He⁺ in a hard sphere with a tetrahedral field and an electric field

In atomic units and without spin, H = ½p² − 2/r + (x²z − y²z) + 2z in the continuum ball r < 2, with ψ = 0 at its wall. Enclose E, the lowest level with L_z ≡ 1 mod 2 and even parity in y. Levels are counted within that sector.

Bounds are rounded outwards (lower ones and floors down, upper ones up). Gaps come from the printed numbers.

Split off U = (x²z − y²z) + 2z, which is at least −3.08 − 4 = −7.08 in the ball. The rest separates, and local energies bound its first levels:
level | orbital (m) | at least | with U = −7.08
1 | 2p (1) | 0.574 | −6.506
2 | 3d (1) | 2.485 | −4.595
3 | 4f (1) | 4.572 | −2.508
4 | 4f (3) | 4.572 | −2.508
5 | 3p (1) | 5.046 | −2.034
6 | 5g (1) | 6.919 | −0.161
7 | 5g (3) | 6.919 | −0.161
8 | 4d (1) | 8.273 | 1.193
9 | 6h (1) | 9.547 | 2.467
10 | 6h (3) | 9.547 | 2.467
11 | 6h (5) | 9.547 | 2.467
12 | 5f (1) | 11.689 | 4.609

Try f = r(2 − r)Y(1, 1), where Y(ℓ, m) are normalized spherical harmonics with Condon–Shortley signs, taken real and going as cos mφ.
  (x²z − y²z)Y(1, 1) = r³[(2√5/35)Y(2, 1) + (√210/105)Y(4, 3) − (√30/105)Y(4, 1)], and ⟨r³⟩ = 7/3.
  zY(1, 1) = r[(√5/5)Y(2, 1)], and ⟨r⟩ = 5/4.
With ⟨½p²⟩ = 21/8 and ⟨1/r⟩ = 7/8, E ≤ 2.625 − 1.75 ≤ 0.875, and the variance is 5.142. Temple's bound E ≥ ⟨H⟩ − variance/(ρ − ⟨H⟩) needs a floor ρ under level 2 but above ⟨H⟩, and −4.595 is too low.

To raise it, replace U by sU − 7.08(1 − s), so that every level rises with s. A floor ρ for one level then stays valid at larger s. There, each negative root of (H − ρ)v = μ(H − ρ)²v in a basis gives a floor ρ + 1/μ for one of the levels below (Lehmann). With 308 polynomials, and each s chosen beforehand from their Ritz values:
s | floor used | new floors, from level 1 | seconds, given the matrices
0.25 | 4.609 for level 12 | −4.789, −2.851, −0.771, −0.740, −0.280, 1.593, 1.610, 2.951, 4.218, 4.234, 4.240 | 0.2
0.4 | 4.218 for level 9 | −3.809, −1.828, 0.239, 0.316, 0.761, 2.629, 2.673, 3.995 | 0.04
0.55 | 3.995 for level 8 | −2.864, −0.822, 1.222, 1.366, 1.797, 3.652, 3.736 | 0.03
0.8 | 3.652 for level 6 | −1.362, 0.821, 2.800, 3.090, 3.523 | 0.03
0.85 | 3.523 for level 5 | −1.072, 1.145, 3.107, 3.430 | 0.03
1 | 3.107 for level 3 | −0.219, 2.107 | 0.03
With ρ = 2.107 as the floor for level 2, the single function f gives E ≥ 0.8750 − 5.142/1.232 ≥ −3.3. Three orthogonal functions, each normalized, do better:
function | row of H | row of H² | coefficient
r(2 − r)Y(1, 1) | 0.875, 1.259, 1.491 | 5.907, 16.429, 7.159 | 5
r(2 − r)(r − 5/4)Y(1, 1) | 1.259, 5.925, 0.797 | 16.429, 74.585, 12.473 | −1
r²(2 − r)Y(2, 1) | 1.491, 0.797, 3.000 | 7.159, 12.473, 24.045 | −1
That mixture has ⟨H⟩ ≈ 4.894/27 ≈ 0.181, ⟨H²⟩ ≈ 35.371/27 ≈ 1.310 and variance 1.28, so −0.49 ≤ E ≤ 0.19.

Lehmann's lower bound is Temple's for the best mixture. Here it and Ritz's upper bound use polynomials in r, x, y and z that vanish at the wall, and Δ ≈ 2.33 is the distance to level 2.
degree | functions | Lehmann from 2.107 | Ritz | gap/Δ | seconds, given the matrices
2 | 1 | −3.3 | 0.9 | 1.8 | 0.003
3 | 3 | −0.45 | 0.01 | 0.20 | 0.003
4 | 7 | −0.259 | −0.172 | 0.037 | 0.006
5 | 13 | −0.242 | −0.207 | 0.015 | 0.003
6 | 22 | −0.2249 | −0.2158 | 0.0039 | 0.006
8 | 50 | −0.21839 | −0.21811 | 1.2e-4 | 0.008
10 | 95 | −0.218163 | −0.218150 | 5.6e-6 | 0.01
12 | 161 | −0.21815149 | −0.21815133 | 6.9e-8 | 0.02
The first floor, −4.595, is below E itself.

The best function has ⟨x²z − y²z⟩ ≈ −0.326 (f has 0) and ⟨z⟩ ≈ −0.578 (f has 0), and its largest weights are 0.7057 on Y(1, 1), 0.2615 on Y(2, 1), 0.0276 on Y(3, 1), 0.0026 on Y(4, 3) and 0.0015 on Y(3, 3) (uncertified).

Scaling the applied fields:
factor | steps in s | level 2's floor before | after | lower | upper
0.1 | 1 | 1.777 | 2.481 | 0.56560 | 0.56561
0.3 | 1 | 0.361 | 2.345 | 0.49803 | 0.49804
0.7 | 4 | −2.471 | 2.293 | 0.17210 | 0.17211
1 | 6 | −4.595 | 2.107 | −0.21816 | −0.21815
1.3 | 5 | −6.719 | 0.237 | −0.70934 | −0.70933